Casimir inequalities for the spin-(1, ½) Heisenberg cross-coupled ladder

Each cell n ∈ ℤ has spins aₙ and bₙ of lengths 1 and ½ (ħ = 1), and

H = Σₙ [2 (aₙ·aₙ₊₁ + bₙ·bₙ₊₁ + aₙ·bₙ₊₁ + bₙ·aₙ₊₁) + 3 aₙ·bₙ].

Bound the ground-state energy per cell, e, in exact rationals by adding angular momenta.

Bounds and percentage ranges are rounded outwards (lower ends down, upper ends up), but a fraction's decimal after ≈ is rounded to the nearest. The gap and percentages come from the printed bounds.

Averaged over n, let x = ⟨aₙ·aₙ₊₁⟩, y = ⟨bₙ·bₙ₊₁⟩, z = ⟨aₙ·bₙ⟩ and u = ⟨aₙ·bₙ₊₁ + bₙ·aₙ₊₁⟩/2, so that e = 2x + 2y + 3z + 4u. A block here is two groups of spins, with one coupling inside each and one between them. The pairs in a group of total length A add up to [A(A + 1) − Σs(s + 1)]/2, and groups of lengths A ≥ B have a scalar product in [−B(A + 1), AB]. A block's lowest level, averaged over its images under the lattice's symmetries, is a linear inequality on the means, and a linear program combines these.

Single bonds give x ≥ −2, y ≥ −3/4, z ≥ −1 and u ≥ −1, so e ≥ −4 − 3/2 − 3 − 4 = −25/2 = −12.5.

Blocks of three spins:
- (a₁ + b₁ + a₂)² ≥ 3/4 (spin ½ or more) puts its three pairs' sum at or above (3/4 − 2×2 − 3/4)/2, so x + z + u ≥ −2 (the last optimum had −4).
- With b₁ + b₂ of length 0 or 1, a₂·(b₁ + b₂) + 2 b₁·b₂ is at least 0 − 3/2 = −3/2 or −2 + 1/2 = −3/2, so 2y + z + u ≥ −3/2 (was −7/2).
- b₂·(a₁ + a₃) ≥ −½×(2 + 1), so u ≥ −3/4 (was −1).
Then e = 2(x + z + u) + (2y + z + u) + u ≥ −4 − 3/2 − 3/4 = −25/4 = −6.25. An optimal point is x = −1, y = −1/4, z = −1/4, u = −3/4.

Blocks of four spins:
- With a₁ + a₂ + b₂ of length ½, 3/2 or 5/2, 3 b₁·(a₁ + a₂ + b₂) + a₁·a₂ + a₁·b₂ + a₂·b₂ is at least −9/4 − 2 = −17/4, −15/4 − 1/2 = −17/4 or −21/4 + 2 = −13/4, so x + 3y + 4z + 4u ≥ −17/4 (was −23/4).
- With a₂ + b₂ of length ½ or 3/2, (a₁ + a₃)·(a₂ + b₂) + 2 a₂·b₂ is at least −3/2 − 2 = −7/2 or −9/2 + 1 = −7/2, so x + z + u ≥ −7/4 (was −2).
- b₂·(a₁ + b₁ + a₃) ≥ −½×(5/2 + 1), so y + 2u ≥ −7/4.
- b₂·(b₁ + a₃ + b₃) ≥ −½×(2 + 1), so 2y + u ≥ −3/2.
Then e = (1/3)(x + 3y + 4z + 4u) + (5/3)(x + z + u) + (1/3)(y + 2u) + (1/3)(2y + u) ≥ −17/12 − 35/12 − 7/12 − 1/2 = −65/12 ≈ −5.4167. An optimal point is x = −4/3, y = −5/12, z = 1/4, u = −2/3.

Blocks of five spins:
- With a₂ + b₂ of length ½ or 3/2, 3 (a₂ + b₂)·(a₁ + b₁ + a₃) + 7 a₂·b₂ is at least −21/4 − 7 = −49/4 or −63/4 + 7/2 = −49/4, so 6x + 3y + 7z + 9u ≥ −49/4 (was −27/2).
- b₂·(a₁ + b₁ + a₃ + b₃) ≥ −½×(3 + 1), so y + u ≥ −1 (was −13/12).
Then e = (4/17)(x + 3y + 4z + 4u) + (5/17)(6x + 3y + 7z + 9u) + (7/17)(y + u) ≥ −1 − 245/68 − 7/17 = −341/68 ≈ −5.0147. An optimal point is x = −31/34, y = −1/4, z = 7/68, u = −3/4.

Blocks of six spins:
- With a₂ + b₂ of length ½ or 3/2, 3 (a₂ + b₂)·(a₁ + b₁ + a₃ + b₃) + 8 a₂·b₂ is at least −6 − 8 = −14 or −18 + 4 = −14, so 3x + 3y + 4z + 6u ≥ −7 (was −515/68).
Then e = (1/6)(x + 3y + 4z + 4u) + (1/9)(6x + 3y + 7z + 9u) + (7/18)(3x + 3y + 4z + 6u) ≥ −17/24 − 49/36 − 49/18 = −115/24 ≈ −4.7917. An optimal point is x = −17/12, y = −1/2, z = −3/8, u = 1/24.

Bring in the uncoupled p = ⟨aₙ·bₙ₊₂ + bₙ·aₙ₊₂⟩/2, q = ⟨aₙ·aₙ₊₂⟩ and r = ⟨bₙ·bₙ₊₂⟩, which must cancel in the end:
- With a₁ + b₁ + a₃ + b₃ and a₂ + b₂ of lengths (0, ½), (0, 3/2), (1, ½), (1, 3/2), (2, ½), (2, 3/2), (3, ½) or (3, 3/2), 4 (a₂ + b₂)·(a₁ + b₁ + a₃ + b₃) + a₁·b₁ + a₁·a₃ + a₁·b₃ + b₁·a₃ + b₁·b₃ + a₃·b₃ + 10 a₂·b₂ is at least −51/4, 9/4, −63/4, −27/4, −63/4, −51/4, −59/4 or −63/4, so 8x + 8y + 12z + 16u + 2p + q + r ≥ −63/4.
- With a₁ + b₁ and a₃ + b₃ of lengths (½, ½), (½, 3/2), (3/2, ½) or (3/2, 3/2), −3 (a₁ + b₁)·(a₃ + b₃) + a₁·b₁ + 3 a₃·b₃ is at least −3/4 − 1 − 3 = −19/4, −9/4 − 1 + 3/2 = −7/4, −9/4 + 1/2 − 3 = −19/4 or −27/4 + 1/2 + 3/2 = −19/4, so 4z − 6p − 3q − 3r ≥ −19/4.
Then e = (1/3)(3x + 3y + 4z + 6u) + (1/8)(8x + 8y + 12z + 16u + 2p + q + r) + (1/24)(4z − 6p − 3q − 3r) ≥ −7/3 − 63/32 − 19/96 = −9/2 = −4.5. An optimal point is x = −3/2, y = −1/2, z = 1/2, u = −1/2, p = 1/2, q = 1, r = 1/4.

All two-group blocks of up to six among seven consecutive spins (ordered a₁, b₁, a₂, …), with 10 unknowns, stay at −9/2. The uncoupled p, q and r were picked with hindsight, by trying subsets of the means in this program's certificate.

From above, take products of blocks in which two groups at full length are coupled to their least total spin. The projection theorem gives the moments, and a bond between blocks has their product. Periods of 1, 2, 3 and 4 cells were searched.
- Single spins, repeated every two cells: point a₁, b₁ up and a₂, b₂ down. Then x = −1, y = −1/4, z = 1/2 and u = −1/2, so e ≤ −3.
- Pairs, repeated every two cells: couple a₁ with b₁ to total spin ½, pointing up, so that ⟨a₁·b₁⟩ = −1, ⟨aᶻ₁⟩ = 2/3 and ⟨bᶻ₁⟩ = −1/6; likewise a₂ with b₂, pointing down. Then x = −4/9, y = −1/36, z = −1 and u = 1/9, so e ≤ −7/2 = −3.5.
- Up to four spins, repeated every two cells: couple a₁ + b₂ (spin 3/2) with b₁ + a₂ (spin 3/2) to a singlet, so that, for example, ⟨a₁·a₂⟩ = −5/3, ⟨b₁·b₂⟩ = −5/12 and ⟨a₁·b₁⟩ = −5/6. Then x = (−5/3 + 0)/2 = −5/6, y = (−5/12 + 0)/2 = −5/24, z = −5/6 and u = (2×1/2 + 2×0)/4 = 1/4, so e ≤ −43/12 ≈ −3.5833.

Numerically, weighted clusters of 10 spins certify e ≥ −4.298 (2 s for the best cluster tried), and a matrix-product state of bond dimension 32 certifies e ≤ −4.155 (1 s). The gap between the rational bounds −9/2 and −43/12 is 0.917, about 22% of |e| ≈ 4.155. By the numerical bounds, the rational lower bound's own error is 22 to 38% of that gap.

The matrix-product state has x = −1.257, y = −0.314, z = 0.500, u = −0.628, p = 0.416, q = 0.833 and r = 0.208 (uncertified). Its excess over −9/2, which includes its own error, is the sum of each inequality's slack times its multiplier:

inequality | slack | multiplier | product
3x + 3y + 4z + 6u ≥ −7 | 0.519 | 1/3 | 0.173
8x + 8y + 12z + 16u + 2p + q + r ≥ −63/4 | 1.007 | 1/8 | 0.126
4z − 6p − 3q − 3r ≥ −19/4 | 1.131 | 1/24 | 0.047

These products, from the rounded means, add up to 0.346.

With coupling J on the x, y and u bonds, e = Jx + Jy + 3z + 2Ju. Keep to coupled pairs. Other blocks then matter too:
- a₂·(a₁ + b₁ + a₃ + b₃) ≥ −1×(3 + 1), so x + u ≥ −2.

J | optimal x, y, z, u | e ≥
0 to 3/2 | −9/8, −5/24, −1, 3/8 | −3 − (7/12)J
3/2 to 9/4 | −17/12, −1/2, −3/8, 1/24 | −9/8 − (11/6)J
9/4 to 12 | −3/2, −1/2, 1/2, −1/2 | 3/2 − 3J